Two-dimensional H₂⁺ at a bond length of 0.8, odd in z: a short moment bootstrap, with its complete proof

An electron moves in the xz plane around two fixed nuclei on the z axis: A, of charge 1, at z = −0.4, and B, of charge 1, at z = 0.4. Its distances are a from A and b from B. E is the lowest level that is odd in z. In atomic units, without the constant Coulomb energy between A and B,
  H = −∇²/2 + V, with V = −1/a − 1/b.
A large variational calculation gives E ≈ −1.75816 (computed), and the continuum for this symmetry starts at 0. The task is to bound E from below without a basis set, by a proof that can be checked by hand.

Use the elliptic coordinates λ = 5(a + b)/4 and μ = 5(a − b)/4, and let p = λ² − μ², so that λ ≥ 1, −1 ≤ μ ≤ 1 and V = −5λ/p. The lowest state is unique and has no nodes beyond those that its symmetry forces, so it is χ times a function of λ and μ that is even in μ, where χ = z. As ∇²χ = 0, ∇²(χf) = χΔf, where Δf = ∇²f + 2∇χ·∇f/χ. Then
  |∇λ|² = 25(λ² − 1)/(4p), |∇μ|² = 25(1 − μ²)/(4p), ∇λ·∇μ = 0, Δλ = 75λ/(4p) − 25/(2λp), Δμ = 25/(2μp) − 75μ/(4p).

Let ψ be the lowest state, ⟨X⟩ the mean of X with weight |ψ|², and g = ∇ ln(ψ/χ). For any function f, ⟨f(H − E)⟩ = 0, which after integrating by parts reads
  ⟨f|g|²/2 + f(V − E) − Δf/4⟩ = 0.
For any vector field Y, integrating by parts gives
  ⟨Y·g + div Y/2⟩ = 0,
where div includes the weight |χ|², so that div(h∇v) = ∇h·∇v + hΔv. Here Y and ∇f must stay bounded near the charges, have no jumps, and grow at most like a power, so that no boundary term is left. The bootstrap keeps a few of these identities, forgets that they come from a wave function, and allows any probability distribution of the configuration and of g that satisfies them. The bound is the lowest energy of any allowed distribution. An identity that this distribution already satisfies can't improve it alone. One that it violates may not either, if other distributions tie with it. To prove a bound, add the identities with multipliers, so that f and Y become sums. Completing the square in g gives
  ⟨f(V − E) − Δf/4 + div Y/2 − |Y|²/(2f)⟩ ≤ 0, provided that f ≥ 0.
So if the function in these brackets is nowhere negative with E₀ in place of E, then (E − E₀)⟨f⟩ ≥ 0, and E ≥ E₀. “Proved” means that this was verified rigorously for all configurations by Bernstein subdivision. Proved bounds are rounded outwards. Limits are for ε → 0⁺, and a vanishing probability can still add to a mean that is large there. The distributions are rounded, so they meet even the kept identities only to within about 3% of their terms.

Each round scans a list of 15 simple identities for single additions, taking each f with its matching Y. It also looks for groups, by adding all the identities up to some degree and, if they gain, dropping the least useful in turn. It sets aside additions that gain too little, are numerically doubtful, or would make more than 7 identities in all. Of the rest it keeps the one with the largest estimate of ln(old gap/new gap)/(n + 1), even if another has a better bound. Here n is the number of identities added, and the gap is to the computed E. Any other additions shown are picked afterwards, and only if their bounds are worse and don't nearly tie. The tests on the distributions also come afterwards, and play no part in the choice.

Start with (1) and (2):
  (1) f = 1: ⟨|g|²⟩/2 − 5⟨λ/p⟩ − E = 0.
  (2) Y = ∇λ: ⟨∇λ·g⟩ + 75⟨λ/p⟩/8 − 25⟨1/(λp)⟩/4 = 0.
With f = 1 and Y = 1.6∇λ, E ≥ −8 is proved.
The allowed distribution with the lowest energy is about this one (computed), which no wave function has:
  probability 1 at λ = 1/ε + 1, μ = 0 (far away, in the midplane), with g = −1.6∇λ
  probability 6.4ε at λ = 1 + ε, μ = 1 (at B), with g = −1.6∇λ

Round 1. Some of the candidate identities, tested on this distribution with E = −8:
  (3) Y = μ∇μ: ⟨μ∇μ·g⟩ + 75⟨1/p⟩/8 − 25⟨μ²/p⟩/2 = 0.
    Here the left side is 0 + 30.0 − 40.0 ≈ −10.0.
  (4) f = λμ²: ⟨λμ²|g|²⟩/2 − 75⟨λ/p⟩/8 + 25⟨μ²/(λp)⟩/8 + 125⟨λμ²/p⟩/16 − 5⟨λ²μ²/p⟩ − E⟨λμ²⟩ = 0.
    Here the left side is 0 − 30.0 + 10.0 + 25.0 − 16.0 + 0 ≈ −11.0.
  (5) Y = λμ²∇λ: ⟨λμ²∇λ·g⟩ + 25⟨λ²μ²/p⟩/2 − 75⟨μ²/p⟩/8 = 0.
    Here the left side is 0 + 40.0 − 30.0 ≈ 10.0.
  (6) f = λ: ⟨λ|g|²⟩/2 + 25⟨1/(λp)⟩/8 − 75⟨λ/p⟩/16 − 5⟨λ²/p⟩ − E⟨λ⟩ = 0.
    Here the left side tends to +∞.
Adding identities to those kept so far would give (computed):
  (3): E ≥ −4.8
  (4) and (5): E ≥ −6.2
  (6): E ≥ −2.6
Keep (6). With f = 1 + 0.6λ and Y = 2.86∇λ, E ≥ −2.57 is proved.
The allowed distribution with the lowest energy is about this one (computed), which no wave function has:
  probability 1 at λ = 1.9, μ = 1 (on the axis, 0.36 from B), with g = −1.34∇λ
  probability 1.8ε at λ = 1 + ε, μ = 1 (at B), with g = −1.79∇λ

Round 2. Some of the candidate identities, tested on this distribution with E = −2.57:
  (3) as above.
    Here the left side is 0 + 12.0 − 16.0 ≈ −4.0.
Adding identities to those kept so far would give (computed):
  (3): E ≥ −2.12
Keep (3). The optimum is near f = 1 + 0.509λ and Y = 2.42∇λ − 0.252μ∇μ.
One more round was tried, but did not end in a better proved bound. The best bound proved along the way, by Bernstein subdivision, is E ≥ −2.13, with f = 1 + 0.5λ and Y = 2.41∇λ − 0.25μ∇μ.

No short proof is found for E₀ = −2.16, so settle for E₀ = −2.2. Try larger and larger scales for the multipliers, rounding them to whole numbers one at a time and optimizing the rest again. The shortest proof found has f = 12 + 6λ and Y = 29∇λ − 3μ∇μ. Then
  Δf = 75(3λ − 2/λ)/(2p)
  div Y = −25(58/λ + 9 − 87λ − 12μ²)/(4p)
  |Y|² = 21025(λ² − 1)/(4p) + 225μ²(1 − μ²)/(4p)
  U = f(V − E₀) − Δf/4 + div Y/2 = 0.25(−650/λ − 7.5(15 − 98λ + 16λ² − 20μ²) + 52.8p(2 + λ))/p
No term of f is negative, so it remains to show that 2fU ≥ |Y|². Multiply by D = 20λ(λ² − μ²), which is positive:
  2DU = −6500 − 1125λ + 7350λ² − 144λ³ + 444λμ² + 528λ⁴ − 528λ²μ²
  D|Y|² = −105125λ + 105125λ³ + 1125λμ² − 1125λμ⁴
  N = D(2fU − |Y|²) = −78000 + 52625λ + 81450λ² − 62753λ³ + 4203λμ² + 5472λ⁴ − 3672λ²μ² + 3168λ⁵ − 3168λ³μ² + 1125λμ⁴
N/(Df²) is lowest near λ = 2.1, μ = 1, so try simple squares, including some that are small there, along with factors that can't be negative in any configuration, and choose among them by linear programming:
  N = 3130(4 − λ²)²(λ − 1) + 530(7 − 3λ)²(λ² − 1) + 2λ(1476 + 425μ²)(2 − λ)²(λ − 1) + 225λ(2μ² − λ)² + (1950 + 79λμ⁶)(λ² − 1) + 1737λ²(1 − μ²) + λ(1 − μ²)(7907 + 918λ² + 304μ² + 38λ³ + 232λμ² + 68λ²μ² + 79μ⁴ + 38λ³μ² + 79λμ⁴)(λ − 1) + 72λ²μ⁴ + 85λ³μ⁴ + 30λ⁴μ⁴ + 38λ⁵μ⁴
In the final forms, every term is a product of squares and of factors that are nonnegative in the allowed ranges, so N ≥ 0 everywhere, and E ≥ −2.2.